Ising triangular-lattice fragment of seven spins with a mode that stretches one bond and shortens another

With Pauli matrices X, Y, Z, and no cut-off on the quanta, whose energy is the unit,
H = h + a†a + gV(a + a†), g = 0.4,
h = 0.25(X₁ + X₂ + X₃ + X₄ + X₅ + X₆ + X₇) + 0.5(Z₁Z₂ + Z₂Z₃ + Z₃Z₄ + Z₃Z₅ + Z₃Z₆ + Z₄Z₅ + Z₄Z₆ + Z₆Z₇),
V = Z₃Z₄ − Z₃Z₆.
Enclose the lowest energy E.

Bounds are rounded outwards (lower ones down, upper ones up). Gaps come from the printed numbers.

h has the lowest level −3.309. With |A|² = A†A, dropping |a + gV|² leaves h − 0.16V² ≥ −3.918, where
V² = 2 − 2Z₄Z₆.
The bound ignores the commutators
C = [h, V] = −0.5i(Y₃Z₄ + Z₃Y₄ − Y₃Z₆ − Z₃Y₆),
D = [V, C] = −2X₃ − X₄ − X₆ + 2X₃Z₄Z₆,
C†C = 1 + 0.5(X₃X₄ + X₃X₆ − Y₄Y₆ − Z₄Z₆).

Eigenstates have ⟨[H, Va]⟩ = ⟨(C − V)a − gV²⟩ = 0. Adding cg times this and its adjoint turns the square into |a + g(1 − c)V − gcC|², and leaves h − g²[(1 + c²)V² − c(1 − c)D + c²C†C]. Its lowest level, a lower bound on E for any c, is at least −3.912 at c = 0.03, −3.909 at 0.05, −3.907 at 0.1, −3.910 at 0.15 and −3.919 at 0.2 (near the best of eleven values tried, 50 ms in all). For c = 0.1 the operator is
h − 0.1616V² + 0.0144D − 0.0016C†C = −0.3248 + 0.25(X₁ + X₂ + X₅ + X₇) + 0.2212X₃ + 0.2356(X₄ + X₆) + 0.5(Z₁Z₂ + Z₂Z₃ + Z₃Z₄ + Z₃Z₅ + Z₃Z₆ + Z₄Z₅ + Z₆Z₇) − 0.0008(X₃X₄ + X₃X₆ − Y₄Y₆) + 0.824Z₄Z₆ + 0.0288X₃Z₄Z₆.

The adiabatic bound works with the coordinate q = (a + a†)/2 instead. The zero-point energy of an oscillator of frequency κ gives a†a ≥ (1 − κ²)q² − (1 − κ)/2, and what is left can be minimized at each q. The lowest level of h + 0.8qV is concave in q, so it lies above its chords, and its slope is at most 1.6 in size. At q = −1, −0.8, …, 1 it is at least −4.836, −4.522, −4.211, −3.903, −3.6, −3.31, −3.064, −3.167, −3.454, −3.757, −4.066. With κ = 0.3 the worst piece is −3.266 + 1.57q + 0.91q² − 0.35, at q ≈ −0.863, so E ≥ −4.294. A finer and wider grid gives −4.293 at κ = 0.35, and a coherent state at q = −0.8 gives E ≤ −3.881.

Ritz gives −3.709 with 1 quantum, −3.840 with 2, −3.8867 with 4 and −3.8884568 with 8. From below, E ≥ x if every 128×128 pivot Fₙ = h + n − x − (n + 1)g²VFₙ₊₁⁻¹V is positive, where a completed square shows Fₙ ≥ n/2 for large n. With that and Ritz at 16 quanta, E is in [−3.8884570, −3.8884569] (0.3 s). Relative to the shift from h's level (≈ 0.579) the gaps are 5.1% (square), 3.2% (commutator) and 70% (adiabatic).

uncertified means | h | V² | D | C†C
lowest level at c = 0 | −3.30 | 3.87 | 1.53 | 1.51
at c = 0.1 | −3.29 | 3.89 | 1.28 | 1.50
Ritz state, with ⟨a†a⟩ ≈ 0.60 | −3.28 | 3.91 | 0.91 | 1.51

As g varies, with the lower bounds on the left:
g | square | commutator (c) | adiabatic (κ) | E | coherent state
0.1 | −3.347 | −3.346 (0.1) | −3.498 (0.82) | [−3.343, −3.342] | −3.340
0.2 | −3.459 | −3.455 (0.1) | −3.719 (0.65) | [−3.447, −3.446] | −3.440
0.3 | −3.649 | −3.641 (0.1) | −3.980 (0.45) | [−3.627, −3.626] | −3.619
0.4 | −3.918 | −3.907 (0.1) | −4.293 (0.35) | [−3.889, −3.888] | −3.881
0.6 | −4.701 | −4.684 (0.1) | −5.118 (0.15) | [−4.663, −4.662] | −4.659
0.8 | −5.809 | −5.786 (0.05) | −6.244 (0.1) | [−5.770, −5.769] | −5.766